Temple and Lehmann bounds for a Cornell potential with a softened coupling for bottom–charm mesons in the s wave

In the continuum in three dimensions, H = −0.4∇² + V(r), in GeV and GeV⁻¹, for a reduced mass of 1.25, with V(r) = −0.6(1 − e^(−4r))/r + 0.16r. Bound the lowest level E with ℓ = 0, using N-term polynomials in r times r e^(−0.9r) or in r² times r e^(−0.3r²) as reduced radial functions. Errors are relative to the kinetic energy.

Bounds are rounded outwards (lower ones down, upper ones up), and Temple's parameter ρ is rounded down. Errors and the gap come from the printed numbers.

Temple's bound, E ≥ ⟨H⟩ − σ²/(ρ − ⟨H⟩) with σ² = ⟨H²⟩ − ⟨H⟩², follows from (H − E)(H − ρ) ≥ 0. It needs a ρ above ⟨H⟩ and no higher than the rest of this sector's spectrum. Interval arithmetic shows V ≥ 0.7191 − 1.408/r. That Coulomb potential, a constant plus 0.4[−b/r] with b = 3.52, adds 0.4[−b²/(2n + 2)²] to that constant for n nodes. It therefore has its second level at 0.7191 + 0.4[−(3.52/4)²] ≈ 0.4093, so take ρ = 0.4. For reference, node counting gives 0.08265180 < E < 0.08265181, with a kinetic energy near 0.338. The tables give the N-term Ritz upper bound, that state's variance and Temple bound, and Lehmann's lower bound. Brackets give errors from the middle of the node count's interval.

For u = r e^(−0.9r), Hu/u = 0.12/r − 0.324 + 0.16r + 0.6e^(−4r)/r. ⟨1/r⟩ = 0.9, ⟨r⟩ = 5/3 ≈ 1.666667 and ⟨e^(−4r)/r⟩ = 729/8410 ≈ 0.08668252, so ⟨H⟩ ≈ 0.102676. The square is 0.0144/r² − 0.07776/r + 0.143376 − 0.10368r + 0.0256r² + 0.144e^(−4r)/r² − 0.3888e^(−4r)/r + 0.192e^(−4r) + 0.36e^(−8r)/r², so ⟨H²⟩ ≈ 0.023328 − 0.069984 + 0.143376 − 0.172800 + 0.094815 + 0.072397 − 0.033702 + 0.005739 + 0.107118 ≈ 0.170287 and σ² ≈ 0.15974. Temple subtracts 0.15974/0.29732 ≈ 0.5373.
With u normalized and ru added, the matrices of 1, H and H² are S ≈ [[1, 1.66667], [1.66667, 3.7037]], H ≈ [[0.102676, 0.190527], [0.190527, 1.05537]] and G ≈ [[0.170287, −0.149343], [−0.149343, 0.858118]]. From the unrounded entries, Ritz's equation is λ² − 0.864604λ + 0.0778254 ≈ 0. Lehmann's bound, the best Temple bound in the span, is the root below ρ of det(G − ρH − λ(H − ρS)), here λ² − 3.99416λ − 0.0545949 ≈ 0.
N | Ritz | its σ² | its Temple bound | Lehmann
1 | 0.103 (6.0%) | 0.1597 | −0.435 (153%) | −0.435 (153%)
2 | 0.1021 (5.8%) | 0.189 | −0.533 (182%) | −0.014 (29%)
3 | 0.0879 (1.6%) | 0.0484 | −0.068 (45%) | 0.058 (7.3%)
4 | 0.08311 (0.14%) | 0.00665 | 0.062 (6.1%) | 0.0776 (1.5%)
6 | 0.082666 (0.0042%) | 0.000781 | 0.0802 (0.73%) | 0.08196 (0.20%)
8 | 0.0826618 (0.0030%) | 0.000449 | 0.0812 (0.43%) | 0.08238 (0.080%)
At N = 8 (0.2 s), the Ritz state's innermost 1% of probability carries 89% of σ², and its outermost 1% carries 1%. The node count's ρ = 0.628 would take Lehmann's bound to 0.082630 (0.0065%).

For u = r e^(−0.3r²), Hu/u = −0.6/r + 0.72 + 0.16r − 0.144r² + 0.6e^(−4r)/r. ⟨1/r⟩ = 0.4√15/√π ≈ 0.874039, ⟨r⟩ = 2√15/(3√π) ≈ 1.45673, ⟨r²⟩ = 5/2 = 2.5 and ⟨e^(−4r)/r⟩ ≈ 0.0545426, so ⟨H⟩ ≈ 0.101379. The square is 0.36/r² − 0.864/r + 0.3264 + 0.4032r − 0.18176r² − 0.04608r³ + 0.020736r⁴ − 0.72e^(−4r)/r² + 0.864e^(−4r)/r + 0.192e^(−4r) − 0.1728r e^(−4r) + 0.36e^(−8r)/r², so ⟨H²⟩ ≈ 0.43200 − 0.75517 + 0.32640 + 0.58735 − 0.45440 − 0.22375 + 0.21600 − 0.17701 + 0.04712 + 0.00443 − 0.00242 + 0.04636 ≈ 0.04691 and σ² ≈ 0.03663. Temple subtracts 0.03663/0.2986 ≈ 0.1227.
Adding r²u gives S ≈ [[1, 2.5], [2.5, 10.4167]], H ≈ [[0.101379, 0.211296], [0.211296, 3.72733]] and G ≈ [[0.046909, 0.0798177], [0.0798177, 3.14417]]. From the unrounded entries, Ritz's equation is λ² − 0.894451λ + 0.0799747 ≈ 0. Lehmann's is λ² − 1.02657λ − 0.0213669 ≈ 0.
N | Ritz | its σ² | its Temple bound | Lehmann
1 | 0.1014 (5.5%) | 0.0366 | −0.022 (31%) | −0.022 (31%)
2 | 0.101 (5.4%) | 0.0363 | −0.021 (31%) | −0.021 (31%)
3 | 0.0862 (1.0%) | 0.0162 | 0.034 (14%) | 0.039 (13%)
4 | 0.08572 (0.91%) | 0.0147 | 0.038 (13%) | 0.042 (12%)
6 | 0.0838 (0.34%) | 0.00813 | 0.058 (7.3%) | 0.059 (7.0%)
8 | 0.08315 (0.15%) | 0.00513 | 0.066 (4.9%) | 0.067 (4.6%)
At N = 8 (2.2 s), the Ritz state's innermost 1% of probability carries 47% of σ², and its outermost 1% carries 4%.

With ρ = 0.4, the tables give at best 0.08238 ≤ E ≤ 0.0826618, a gap of 0.083%.